Concavity in a coupling for atoms coupled to cavities on a wheel with six spokes

The bonds ⟨ij⟩ are 1–2, 1–6, 1–7, 2–3, 2–7, 3–4, 3–7, 4–5, 4–7, 5–6, 5–7, 6–7. N bosonic excitations hop by −Σ t(bᵢ†bⱼ + bⱼ†bᵢ). On sites 1, 2, 3, 4, 5 and 6 a two-level atom holds at most one, at energy δ, and elsewhere a cavity holds any number, at energy 0. Bound the lowest eigenvalue E(δ) over the whole range given, and at its midpoint the ground-state mean O of dH/dδ, which is the number of excited atoms.
  (a) N = 2; t = 1; −11 ≤ δ ≤ −5
  (b) N = 2; t = 1; 1 ≤ δ ≤ 3
  (c) N = 2; t = 3; 2 ≤ δ ≤ 6
  (d) N = 2; t = 2; −4 ≤ δ ≤ 2

Bounds are rounded outwards (lower ones down, upper ones up). Percentages come from the rounded numbers as printed.

(a) Use the symmetric wavefunction ψ of the N positions, labelled by the sites' occupations. A hop from a site with n bosons then carries a factor n. No off-diagonal element is positive, so by Perron–Frobenius some ground state is nonnegative and has every symmetry. Up to the site permutations (1 2 3 4 5 6) and (1 3)(4 6), the amplitudes (with their weights) are ψ₁ on 1100000 (12), ψ₂ on 1010000 (12), ψ₃ on 1001000 (6), ψ₄ on 1000001 (12), ψ₅ on 0000002 (1). The weight w counts the configurations that share an amplitude, times N!/Π nᵢ!. H is symmetric for the squared norm Σ wψ², and ⟨H⟩ = Σ wψ(Hψ)/Σ wψ². On the amplitudes, H acts as
  (Hψ)₁ = 2δψ₁ − 2ψ₂ − 2ψ₄
  (Hψ)₂ = −2ψ₁ + 2δψ₂ − 2ψ₃ − 2ψ₄
  (Hψ)₃ = −4ψ₂ + 2δψ₃ − 2ψ₄
  (Hψ)₄ = −2ψ₁ − 2ψ₂ − ψ₃ + (−2 + δ)ψ₄ − ψ₅
  (Hψ)₅ = −12ψ₄

For any positive ψ, the lowest level is a weighted average of the entry-by-entry ratios Hψ/ψ, as the overlap of ψ with that nonnegative ground state shows. So the least ratio is a lower bound (Barta). Barta's bound at the two ends:
  at δ = −11, ψ = (28, 43, 48, 15, 7) gives Hψ = (−732, −1128, −1258, −392, −180) and E ≥ −1128/43 ≥ −26.24
  at δ = −5, ψ = (30, 44, 48, 28, 23) gives Hψ = (−444, −652, −712, −415, −336) and E ≥ −89/6 ≥ −14.84
A minimum of linear functions is concave, so in between E lies above the chord through these bounds: E ≥ −5.34 + 1.9δ.

The trial state (7, 11, 12, 5, 3) gives
  E ≤ [−2688 − 6336 − 3888 − 3660 − 180 + (1176 + 2904 + 1728 + 300)δ]/(588 + 1452 + 864 + 300 + 9) = (−16752 + 6108δ)/3213,
so −20.540 ≤ E(−8) ≤ −20.42. The midpoint's ground state is a trial state at both ends, so E(midpoint ± s) ≤ E(midpoint) ± sO. Thus (−14.84 + 20.42)/3 ≤ O ≤ (−20.42 + 26.24)/3, or 1.860 ≤ O ≤ 1.940. Numerically (uncertified) E(−8) ≈ −20.423 and O ≈ 1.905, so the range is 4.2% of |O|.

(b) Now
  (Hψ)₁ = 2δψ₁ − 2ψ₂ − 2ψ₄
  (Hψ)₂ = −2ψ₁ + 2δψ₂ − 2ψ₃ − 2ψ₄
  (Hψ)₃ = −4ψ₂ + 2δψ₃ − 2ψ₄
  (Hψ)₄ = −2ψ₁ − 2ψ₂ − ψ₃ + (−2 + δ)ψ₄ − ψ₅
  (Hψ)₅ = −12ψ₄

Barta's bound at the two ends:
  at δ = 1, ψ = (11, 14, 15, 27, 58) gives Hψ = (−60, −78, −80, −150, −324) and E ≥ −162/29 ≥ −5.59
  at δ = 3, ψ = (4, 5, 5, 14, 44) gives Hψ = (−14, −16, −18, −53, −168) and E ≥ −42/11 ≥ −3.82
The chord gives E ≥ −6.475 + 0.885δ.

The trial state (2, 2, 2, 5, 13) gives
  E ≤ [−336 − 432 − 216 − 1980 − 780 + (96 + 96 + 48 + 300)δ]/(48 + 48 + 24 + 300 + 169) = (−3744 + 540δ)/589,
so −4.705 ≤ E(2) ≤ −4.52. The ends then give (−3.82 + 4.52) ≤ O ≤ (−4.52 + 5.59), or 0.700 ≤ O ≤ 1.070. Numerically E(2) ≈ −4.547 and O ≈ 0.891, so the range is 42% of |O|.

(c) Now
  (Hψ)₁ = 2δψ₁ − 6ψ₂ − 6ψ₄
  (Hψ)₂ = −6ψ₁ + 2δψ₂ − 6ψ₃ − 6ψ₄
  (Hψ)₃ = −12ψ₂ + 2δψ₃ − 6ψ₄
  (Hψ)₄ = −6ψ₁ − 6ψ₂ − 3ψ₃ + (−6 + δ)ψ₄ − 3ψ₅
  (Hψ)₅ = −36ψ₄

Barta's bound at the two ends:
  at δ = 2, ψ = (11, 14, 15, 25, 51) gives Hψ = (−190, −250, −258, −448, −900) and E ≥ −17.92
  at δ = 6, ψ = (8, 10, 10, 23, 60) gives Hψ = (−102, −126, −138, −318, −828) and E ≥ −318/23 ≥ −13.83
The chord gives E ≥ −19.965 + 1.0225δ.

The trial state (2, 3, 3, 6, 14) gives
  E ≤ [−1296 − 2376 − 1296 − 8424 − 3024 + (96 + 216 + 108 + 432)δ]/(48 + 108 + 54 + 432 + 196) = (−16416 + 852δ)/838,
so −15.875 ≤ E(4) ≤ −15.52. The ends then give (−13.83 + 15.52)/2 ≤ O ≤ (−15.52 + 17.92)/2, or 0.845 ≤ O ≤ 1.200. Numerically E(4) ≈ −15.557 and O ≈ 1.024, so the range is 35% of |O|.

(d) Now
  (Hψ)₁ = 2δψ₁ − 4ψ₂ − 4ψ₄
  (Hψ)₂ = −4ψ₁ + 2δψ₂ − 4ψ₃ − 4ψ₄
  (Hψ)₃ = −8ψ₂ + 2δψ₃ − 4ψ₄
  (Hψ)₄ = −4ψ₁ − 4ψ₂ − 2ψ₃ + (−4 + δ)ψ₄ − 2ψ₅
  (Hψ)₅ = −24ψ₄

Barta's bound at the two ends:
  at δ = −4, ψ = (28, 39, 42, 40, 50) gives Hψ = (−540, −752, −808, −772, −960) and E ≥ −193/10 = −19.3
  at δ = 2, ψ = (11, 14, 15, 27, 58) gives Hψ = (−120, −156, −160, −300, −648) and E ≥ −324/29 ≥ −11.18
The chord gives E ≥ −13.888 + 1.353δ, with its left end kept and its slope rounded down.

The trial state (4, 5, 5, 7, 11) gives
  E ≤ [−2304 − 3840 − 2040 − 8064 − 1848 + (384 + 600 + 300 + 588)δ]/(192 + 300 + 150 + 588 + 121) = (−18096 + 1872δ)/1351,
so −15.241 ≤ E(−1) ≤ −14.78. The ends then give (−11.18 + 14.78)/3 ≤ O ≤ (−14.78 + 19.3)/3, or 1.200 ≤ O ≤ 1.507. Numerically E(−1) ≈ −14.794 and O ≈ 1.379, so the range is 22% of |O|.